The best order of 6 unequal line charges in a linear harmonic trap

6 classical particles move on the x axis: 3 of kind A (charge q = 1, trap energy 0.5x²), 2 of kind B (charge q = 2, trap energy 0.5x²) and 1 of kind C (charge q = 6, trap energy 0.5x²). A pair at distance r adds −qq′ ln r. Find the order in the ground state, and enclose its energy E₀.

Bounds, including the cost of other orders, are rounded outwards (lower ones down, upper ones up), and the closest rival's energy down and its slack up. Percentages come from the printed bounds.

Clusters first. Write each trap energy as kx²/2. The k total 6, so Lagrange's identity bounds the trap energy below by Σ_pairs kk′r²/12, and each pair can be minimized alone.
pair | number | energy | best r | minimum
AA | 3 | (1/12)r² − ln r | 2.449 | −0.3959
AB | 6 | (1/12)r² − 2 ln r | 3.464 | −1.4849
AC | 3 | (1/12)r² − 6 ln r | 6 | −7.7506
BB | 1 | (1/12)r² − 4 ln r | 4.899 | −4.3561
BC | 2 | (1/12)r² − 12 ln r | 8.485 | −19.6600
So E₀ ≥ −77.03. The sum of a triple's three such pair energies has the minimum (certified as below) AAA −0.841 (×1), AAB −3.019 (×6), AAC −15.550 (×3), BAB −7.090 (×3), BAC −28.842 (×6), BBC −42.290 (×1). Each pair lies in 4 triples, and dividing the total by 4 gives E₀ ≥ −75.56. The 15 clusters of 4, divided by 6, give −74.19. The 6 clusters of 5, divided by 4, give −72.84.

In a fixed order each pair energy is convex in x′ − x, so it lies above its tangent at trial positions, a constant force qq′/r. The particles then decouple. With G the net force on one from the others, minimizing kx²/2 − Gx gives E ≥ E_trial − Σ (kx − G)²/(2k) for that whole order. Take BBAAAC at −4.4, −2.3, −0.7, 0.2, 1.2, 5.9. For each later particle, a row gives the distance, the pair energy and the force on that particle.
B₁ | 2.1, −2.9677, 1.9048 | 3.7, −2.6167, 0.5405 | 4.6, −3.0521, 0.4348 | 5.6, −3.4455, 0.3571 | 10.3, −27.9857, 1.165
B₂ | 1.6, −0.94, 1.25 | 2.5, −1.8326, 0.8 | 3.5, −2.5055, 0.5714 | 8.2, −25.2496, 1.4634
A₃ | 0.9, 0.1054, 1.1111 | 1.9, −0.6419, 0.5263 | 6.6, −11.3224, 0.9091
A₄ | 1, 0, 1 | 5.7, −10.4428, 1.0526
A₅ | 4.7, −9.2854, 1.2766
particle | G | kx | slack
B₁ | −4.4022 | −4.4 | 2.4×10⁻⁶
B₂ | −2.18 | −2.3 | 0.0072
A₃ | −0.756 | −0.7 | 0.0016
A₄ | 0.2933 | 0.2 | 0.0044
A₅ | 1.1782 | 1.2 | 0.00024
C₆ | 5.8667 | 5.9 | 0.00055
The rows' pair energies sum to −40.0677 − 30.5277 − 11.8589 − 10.4428 − 9.2854, and the trap adds 30.7150. The minimum for BBAAAC is therefore in [−71.482, −71.467].

trial for BBAAAC | lower | upper | gap/(Σ_pairs qq′)
equal spacing 2.1 from −5.25, matched to the equilibrium | −83 | −64 | 31%
equilibrium rounded to 0.1 | −71.482 | −71.467 | 0.025%
equilibrium rounded to 0.01 | −71.47212 | −71.47150 | 0.0010%
equilibrium rounded to 0.001 | −71.47164150 | −71.47164084 | 1.1×10⁻⁶%
Here Σ_pairs qq′ = 61. Measured from the final upper bound, the cluster bounds leave 9.1%, 6.7%, 4.5% and 2.2%.

The closest rival, BAAABC, taken at −4.1, −2, −1.1, −0.2, 1.2, 6.1, has the unbalanced forces 0.037, −0.08, 0.064, −0.001, 0.029, 0.052, so it can't go below its energy less its slack, −70.140 − 0.008 = −70.148. Certifying all 30 orders (up to reflection) at their equilibria, in interval arithmetic, took 0.05 s. The table has the lowest 14 and the highest two.
rank | order | spacings | E, at least
1 | BBAAAC | 2.13, 1.56, 0.93, 0.97, 4.69 | −71.47164108
2 | BAAABC | 2.07, 0.93, 0.89, 1.41, 4.91 | −70.15
3 | BABAAC | 2.03, 1.14, 1.33, 0.98, 4.70 | −70.14
4 | BAABAC | 2.06, 0.93, 1.19, 1.30, 4.70 | −69.71
5 | ABAABC | 1.03, 1.53, 0.92, 1.42, 4.92 | −67.17
6 | ABBAAC | 1.00, 1.75, 1.34, 0.98, 4.72 | −67.08
7 | ABABAC | 1.02, 1.52, 1.23, 1.29, 4.72 | −66.69
8 | AABABC | 0.93, 1.02, 1.36, 1.45, 4.92 | −65.55
9 | AABBAC | 0.92, 1.01, 1.69, 1.29, 4.73 | −65.01
10 | AAABBC | 0.95, 0.85, 1.10, 1.82, 4.91 | −64.76
11 | BAAACB | 2.10, 0.94, 0.92, 2.87, 2.90 | −56.43
12 | ACAABB | 1.55, 3.11, 0.97, 1.61, 2.11 | −56.14
13 | ACABAB | 1.54, 3.14, 1.42, 1.11, 2.04 | −54.58
14 | ACBAAB | 1.52, 3.53, 1.18, 0.92, 2.08 | −53.91
29 | AACBBA | 0.90, 1.70, 3.11, 1.71, 0.93 | −43.78
30 | AABCBA | 0.89, 0.96, 2.88, 2.69, 0.90 | −42.41
The first equilibrium's energy is at most −71.47164107. So −71.47164108 ≤ E₀ ≤ −71.47164107, and the ground state is BBAAAC. Any inequivalent order costs at least 1.3 more, about 2.1% of Σ_pairs qq′.